Lower bounds from smaller clusters, for charges (+3, −2, −2, −2, +3) of masses (10, 3, 3, 3, 1) in a plane

Five point charges move in a continuous plane, with H = Σ pᵢ²/2mᵢ + Σᵢ<ⱼ qᵢqⱼ/rᵢⱼ and ħ = 1. Particles 1 to 5 have charges +3, −2, −2, −2, +3 and masses 10, 3, 3, 3, 1. E is the bottom of the spectrum, at zero total momentum. No exclusion principle is imposed, as if identical particles were bosons or all had different internal states. Labels such as 12 name groups of particles. Bound E by splitting H.

Bounds are rounded outwards (lower ones down, upper ones up). Gaps, and percentages of them, come from the printed numbers.

If H is split into pieces, E is at least the sum of their ground energies. An attraction −g/r with kinetic energy νk²/2, where the momentum k is conjugate to the separation, has the ground energy −2g²/ν. An isolated pair has ν = 1/mᵢ + 1/mⱼ:
attracting pairs | g | ν | energy alone
12, 13, 14 | 6 | 13/30 | −166.2
25, 35, 45 | 6 | 4/3 | −54

Drop the repulsions (15, 23, 24, 34) and divide each particle's kinetic energy equally among its attractions. Rounded down, the pairs get ν₁₂ = ν₁₃ = ν₁₄ = 0.2; ν₂₅ = ν₃₅ = ν₄₅ = 0.5, so E ≥ −2[3 × 36/0.2 + 3 × 36/0.5] = −1512.0. Better, particle 1 gives 1/3 to 12, 1/3 to 13 and 1/3 to 14; 2 gives 0.95 to 12 and 0.05 to 25; 3 gives 0.95 to 13 and 0.05 to 35; 4 gives 0.95 to 14 and 0.05 to 45; 5 gives 1/3 to 25, 1/3 to 35 and 1/3 to 45. Then ν₁₂ = ν₁₃ = ν₁₄ = ν₂₅ = ν₃₅ = ν₄₅ = 0.35, and E ≥ −2[6 × 36/0.35] ≥ −1234.3.

At zero total momentum p₁ can be eliminated, and any combination Σcₙpₙ with cⱼ − cᵢ = 1 (and c₁ = 0) is conjugate to the separation of i and j. A semidefinite program picks
k₁₂ = p₂ + 0.15p₃ + 0.15p₄ + 0.32p₅, ν₁₂ = 0.369
k₁₃ = 0.15p₂ + p₃ + 0.15p₄ + 0.32p₅, ν₁₃ = 0.369
k₁₄ = 0.15p₂ + 0.15p₃ + p₄ + 0.32p₅, ν₁₄ = 0.369
k₂₅ = −0.26p₂ + 0.07p₃ + 0.07p₄ + 0.74p₅, ν₂₅ = 0.596
k₃₅ = 0.07p₂ − 0.26p₃ + 0.07p₄ + 0.74p₅, ν₃₅ = 0.596
k₄₅ = 0.07p₂ + 0.07p₃ − 0.26p₄ + 0.74p₅, ν₄₅ = 0.596
To three decimals, Σνk² is 0.432p₂² + 0.432p₃² + 0.432p₄² + 1.092p₅² + 0.2p₂·p₃ + 0.2p₂·p₄ + 0.201p₂·p₅ + 0.2p₃·p₄ + 0.201p₃·p₅ + 0.201p₄·p₅, and twice the kinetic energy is 0.433p₂² + 0.433p₃² + 0.433p₄² + 1.1p₅² + 0.2p₂·p₃ + 0.2p₂·p₄ + 0.2p₂·p₅ + 0.2p₃·p₄ + 0.2p₃·p₅ + 0.2p₄·p₅. Unrounded, the latter minus the former is positive semidefinite. So E ≥ −2[3 × 36/0.369 + 3 × 36/0.596] ≥ −947.8.

A triple can also keep part of a repulsion. Each takes a positive part of the kinetic form, which fixes its three ν (rounded here, with their shares of the isolated values; the rest of each is spent in triples that lack that pair). Its energy is at least inf (hφ)/φ for its Hamiltonian h and any φ > 0 (Barta). Here log φ is a polynomial of 255 terms in compactified distances, and Bernstein expansions verify the infimum. With optimized shares:
123 (and likewise 124, 134): potential −2.13/r₁₂ − 2.13/r₁₃ + 2.68/r₂₃, with ν₁₂ = 0.1403 (32%), ν₁₃ = 0.1403 (32%), ν₂₃ = 0.0988 (15%). Its pair 12 alone would have −64.67, and the triple is above −65.66.
125 (and likewise 135, 145): potential −1.74/r₁₂ − 3.42/r₂₅ + 3/r₁₅, with ν₁₂ = 0.1414 (33%), ν₂₅ = 0.4511 (34%), ν₁₅ = 0.1177 (11%). Its pair 25 alone would have −51.86, and the triple is above −52.77.
235 (and likewise 245, 345): potential −1.29/r₂₅ − 1.29/r₃₅ + 1.32/r₂₃, with ν₂₅ = 0.2186 (16%), ν₃₅ = 0.2186 (16%), ν₂₃ = 0.0050 (0.75%). Its pair 25 alone would have −15.23, and the triple is above −19.97.
So E ≥ −3 × 65.66 − 3 × 52.77 − 3 × 19.97 ≥ −415.2.

From above, 300 correlated Gaussians give E ≤ −311.4, in ball arithmetic. Relative to that energy:
pieces | E ≥ | gap | seconds
pairs, equal shares | −1512.0 | 386% | –
pairs, tuned shares | −1234.3 | 296% | –
pairs, mixed momenta | −947.8 | 204% | 0.04
triples | −415.2 | 33% | 140
Thus −415.2 ≤ E ≤ −311.4, from the row for triples. Triples close 84% of the gap that pairs leave.

The rest is uncertified. The triples' own trial energies add up to −409.1, so up to about 5.9% of their gap comes from bounding them, and the rest from the splitting. With the repulsions dropped, the best triples would give about −910. In the Gaussian state the repulsion is 122 (15) and 206 (23, 24, 34), or 52% of the pairs' gap of 636.4. Each triple's mean in that state exceeds its bound. The last column is the loss, relative to |E|, of the best splitting without that triple and its copies.
triple | mean | excess, over all copies | loss without it
123 (×3) | −56.50 | 27.48 | 49%
125 (×3) | −40.48 | 36.87 | 45%
235 (×3) | −6.83 | 39.42 | 16%

The relaxations' optimal ⟨1/r⟩, beside the Gaussian state's:
pairs | coupling | pairs' optimum | triples' optimum | Gaussians
12, 13, 14 | −6 | 65.0 | 37 | 36.3
15 | +9 | dropped | 9.7 | 13.5
23, 24, 34 | +4 | dropped | 9.7 | 17.2
25, 35, 45 | −6 | 40.3 | 20 | 16.5